Ground-state bootstrap of a Fermi–Pasta–Ulam–Tsingou chain with fixed ends

On the whole of ℝ⁴, with ħ = 1, H = ½(p_x² + p_y² + p_z² + p_w²) + V and
  V = −0.5[x² + (y − x)² + (z − y)² + (w − z)² + w²] + [x³ + (y − x)³ + (z − y)³ + (w − z)³ − w³] + [x⁴ + (y − x)⁴ + (z − y)⁴ + (w − z)⁴ + w⁴] + 0.5(x² + y² + z² + w²).
Bound the ground energy E₀ on both sides.

Bounds, including derived ones, are rounded outwards (lower ones down, upper ones up). Widths, growth factors and percentages come from the printed numbers.

Expanded, V = 2x⁴ − 4x³y + 6x²y² − 4xy³ + 2y⁴ − 4y³z + 6y²z² − 4yz³ + 2z⁴ − 4z³w + 6z²w² − 4zw³ + 2w⁴ + 3x²y − 3xy² + 3y²z − 3yz² + 3z²w − 3zw² − 0.5x² + xy − 0.5y² + yz − 0.5z² + zw − 0.5w². The ground state is invariant under (x, y, z, w) → (−w, −z, −y, −x). The partial derivatives of V are
  V_x = 8x³ − 12x²y + 12xy² − 4y³ + 6xy − 3y² − x + y
  V_y = −4x³ + 12x²y − 12xy² + 8y³ − 12y²z + 12yz² − 4z³ + 3x² − 6xy + 6yz − 3z² + x − y + z
  V_z = −4y³ + 12y²z − 12yz² + 8z³ − 12z²w + 12zw² − 4w³ + 3y² − 6yz + 6zw − 3w² + y − z + w
  V_w = −4z³ + 12z²w − 12zw² + 8w³ + 3z² − 6zw + z − w
Stationarity, ⟨[H, O]⟩ = 0, gives
  O = xp_x: ⟨p_x²⟩ = 8⟨x⁴⟩ − 12⟨x³y⟩ + 12⟨x²y²⟩ − 4⟨xy³⟩ + 6⟨x²y⟩ − 3⟨xy²⟩ − ⟨x²⟩ + ⟨xy⟩
  O = yp_y: ⟨p_y²⟩ = −4⟨x³y⟩ + 12⟨x²y²⟩ − 12⟨xy³⟩ + 8⟨y⁴⟩ − 12⟨y³z⟩ + 12⟨y²z²⟩ − 4⟨yz³⟩ + 3⟨x²y⟩ − 6⟨xy²⟩ + 6⟨y²z⟩ − 3⟨yz²⟩ + ⟨xy⟩ − ⟨y²⟩ + ⟨yz⟩
  O = p_x: 8⟨x³⟩ − 12⟨x²y⟩ + 12⟨xy²⟩ − 4⟨y³⟩ + 6⟨xy⟩ − 3⟨y²⟩ − ⟨x⟩ + ⟨y⟩ = 0
  O = p_y: −4⟨x³⟩ + 12⟨x²y⟩ − 12⟨xy²⟩ + 8⟨y³⟩ − 12⟨y²z⟩ + 12⟨yz²⟩ − 4⟨z³⟩ + 3⟨x²⟩ − 6⟨xy⟩ + 6⟨yz⟩ − 3⟨z²⟩ + ⟨x⟩ − ⟨y⟩ + ⟨z⟩ = 0
  O = xp_y − yp_x: −4⟨x⁴⟩ + 4⟨x³y⟩ − 4⟨xy³⟩ − 12⟨xy²z⟩ + 12⟨xyz²⟩ − 4⟨xz³⟩ + 4⟨y⁴⟩ + 3⟨x³⟩ − 6⟨x²y⟩ − 6⟨xy²⟩ + 6⟨xyz⟩ − 3⟨xz²⟩ + 3⟨y³⟩ + ⟨x²⟩ + ⟨xz⟩ − ⟨y²⟩ = 0
  O = xp_z − zp_x: −8⟨x³z⟩ + 12⟨x²yz⟩ − 4⟨xy³⟩ − 12⟨xyz²⟩ + 8⟨xz³⟩ − 12⟨xz²w⟩ + 12⟨xzw²⟩ − 4⟨xw³⟩ + 4⟨y³z⟩ + 3⟨xy²⟩ − 12⟨xyz⟩ + 6⟨xzw⟩ − 3⟨xw²⟩ + 3⟨y²z⟩ + ⟨xy⟩ + ⟨xw⟩ − ⟨yz⟩ = 0
So E₀ = ⟨ε⟩, with ε = 6x⁴ − 12x³y + 18x²y² − 12xy³ + 6y⁴ − 12y³z + 18y²z² − 12yz³ + 6z⁴ − 12z³w + 18z²w² − 12zw³ + 6w⁴ + 7.5x²y − 7.5xy² + 7.5y²z − 7.5yz² + 7.5z²w − 7.5zw² − x² + 2xy − y² + 2yz − z² + 2zw − w².

Every state has ⟨O†O⟩ ≥ 0, and the ground state also has ⟨O†[H, O]⟩ ≥ 0, as O cannot lower its energy. For O = ∂_x + W, with a polynomial W, these are ⟨P⟩ ≥ 0 and ⟨N⟩ ≥ 0, where
  P = xV_x + W² − W_x, N = ½V_xx − 2WV_x + 0.5|∇W|², and likewise in the other variables.

From above:
  O = ∂_x + 3.9x: N₁ = −62.4x⁴ + 93.6x³y − 93.6x²y² + 31.2xy³ − 46.8x²y + 23.4xy² + 19.8x² − 19.8xy + 6y² + 3y + 7.105
  O = ∂_y + 4.3y + 0.1z: N₂ = 34.4x³y + 0.8x³z − 103.2x²y² − 2.4x²yz + 103.2xy³ + 2.4xy²z − 68.8y⁴ + 101.6y³z − 100.8y²z² + 32yz³ + 0.8z⁴ − 25.8x²y − 0.6x²z + 51.6xy² + 1.2xyz − 51.6y²z + 24.6yz² + 0.6z³ + 6x² − 20.6xy − 0.2xz + 20.6y² − 20.4yz + 5.8z² − 3x + 3z + 8.75
  O = ∂_z + 0.1y + 4.3z: N₃ = 0.8y⁴ + 32y³z − 100.8y²z² + 101.6yz³ + 2.4yz²w − 2.4yzw² + 0.8yw³ − 68.8z⁴ + 103.2z³w − 103.2z²w² + 34.4zw³ − 0.6y³ − 24.6y²z + 51.6yz² − 1.2yzw + 0.6yw² − 51.6z²w + 25.8zw² + 5.8y² − 20.4yz − 0.2yw + 20.6z² − 20.6zw + 6w² − 3y + 3w + 8.75
  O = ∂_w + 3.9w: N₄ = 31.2z³w − 93.6z²w² + 93.6zw³ − 62.4w⁴ − 23.4z²w + 46.8zw² + 6z² − 19.8zw + 19.8w² − 3z + 7.105
  −ε − 0.12N₁ − 0.11N₂ − 0.11N₃ − 0.12N₄ − 0.06V_x − 0.01V_y + 0.01V_z + 0.06V_w = 1.488x⁴ − 3.016x³y − 0.088x³z + 4.584x²y² + 0.264x²yz − 3.096xy³ − 0.264xy²z + 1.48y⁴ − 2.696y³z + 4.176y²z² − 2.696yz³ − 0.264yz²w + 0.264yzw² − 0.088yw³ + 1.48z⁴ − 3.096z³w + 4.584z²w² − 3.016zw³ + 1.488w⁴ − 0.44x³ + 1.554x²y + 0.066x²z − 1.584xy² − 0.132xyz + 0.186y³ + 1.122y²z − 1.122yz² + 0.132yzw − 0.066yw² − 0.186z³ + 1.584z²w − 1.554zw² + 0.44w³ − 2.066x² + 2.342xy + 0.022xz − 2.414y² + 2.368yz + 0.022yw − 2.414z² + 2.342zw − 2.066w² + 0.38x − 0.07y + 0.07z − 0.38w − 3.6302
This is −6 plus a sum of squares, whose exact Gram matrix has size 14.
Hence E₀ ≤ 6.

Give weight 1 to x, y, z and w and weight 2 to each momentum. Both conditions, for all O up to a total weight, and stationarity, for products of two such O, form a semidefinite program in the moments. Its least and greatest ⟨H⟩ bound E₀, and its duals are checked exactly. The width between the bounds is relative to the zero-point energy, E₀ − min V ≈ 3.65.

constraints | free moments | lower | upper | width | seconds
⟨V⟩ with position moments only | 37 | −0.3152 | none | — | 0.04
weight 2, without ⟨O†[H, O]⟩ ≥ 0 | 33 | 2.18 | none | — | 0.07
weight 2 (19 operators) | 53 | 2.18 | 5.24 | 0.84 | 0.2
weight 3 (55 operators) | 205 | 3.312 | 3.51 | 0.054 | 6

Trial states give E₀ ≤ 3.66 (Hartree product) and E₀ ≤ 3.335 (15 oscillator states a variable). The bootstrap's upper bound passes the first at weight 3.

With constraints left out at weight 3, each bound's distance from the opposite end of the best interval, [3.312, 3.335], grows by the factor in brackets:

restriction | lower | upper
momenta appear in no product | 3.286 (×2.1) | 5.01 (×8.6)
no O above weight 2 mixes three variables | 3.310 (×1.1) | 3.51 (×1.0)
⟨O†[H, O]⟩ ≥ 0 only to weight 2, stationarity kept | 2.18 (×50) | 5.24 (×9.7)
⟨O†O⟩ only to weight 2 | 2.18 (×50) | 5.19 (×9.5)
no O of weight 3 acts on x or w | 2.63 (×31) | 4.81 (×7.6)

The same constraints bound other means. The further columns are uncertified.

mean of | certified at weight 3 | a loose optimum at weight 2, without ⟨O†[H, O]⟩ ≥ 0 | Hartree product state
x | [0.040, 0.081] | 0.088 | 0.11
y | [−0.001, 0.033] | 0.026 | 0.028
x² | [0.237, 0.260] | 0.32 | 0.22
y² | [0.242, 0.268] | 0.34 | 0.19
xy | [0.058, 0.079] | 0.060 | 0.0031
yw | [0.015, 0.036] | 0.019 | −0.0031
x⁴ | [0.162, 0.186] | 0.12 | 0.13
p_x² | [1.143, 1.221] | 0.83 | 1.25

The covariance of x and y is in [0.055, 0.080], so they are correlated. The variance of y is at least 0.24, so the dipole sum rule makes its polarizability at least 4 × 0.24² ≥ 0.230. A Gaussian with variances 0.2, 0.18, 0.18 and 0.2, centred at (0.11, 0.03, −0.03, −0.11), gives E₀ ≤ 3.700, above the best upper bound by 10% of the zero-point energy.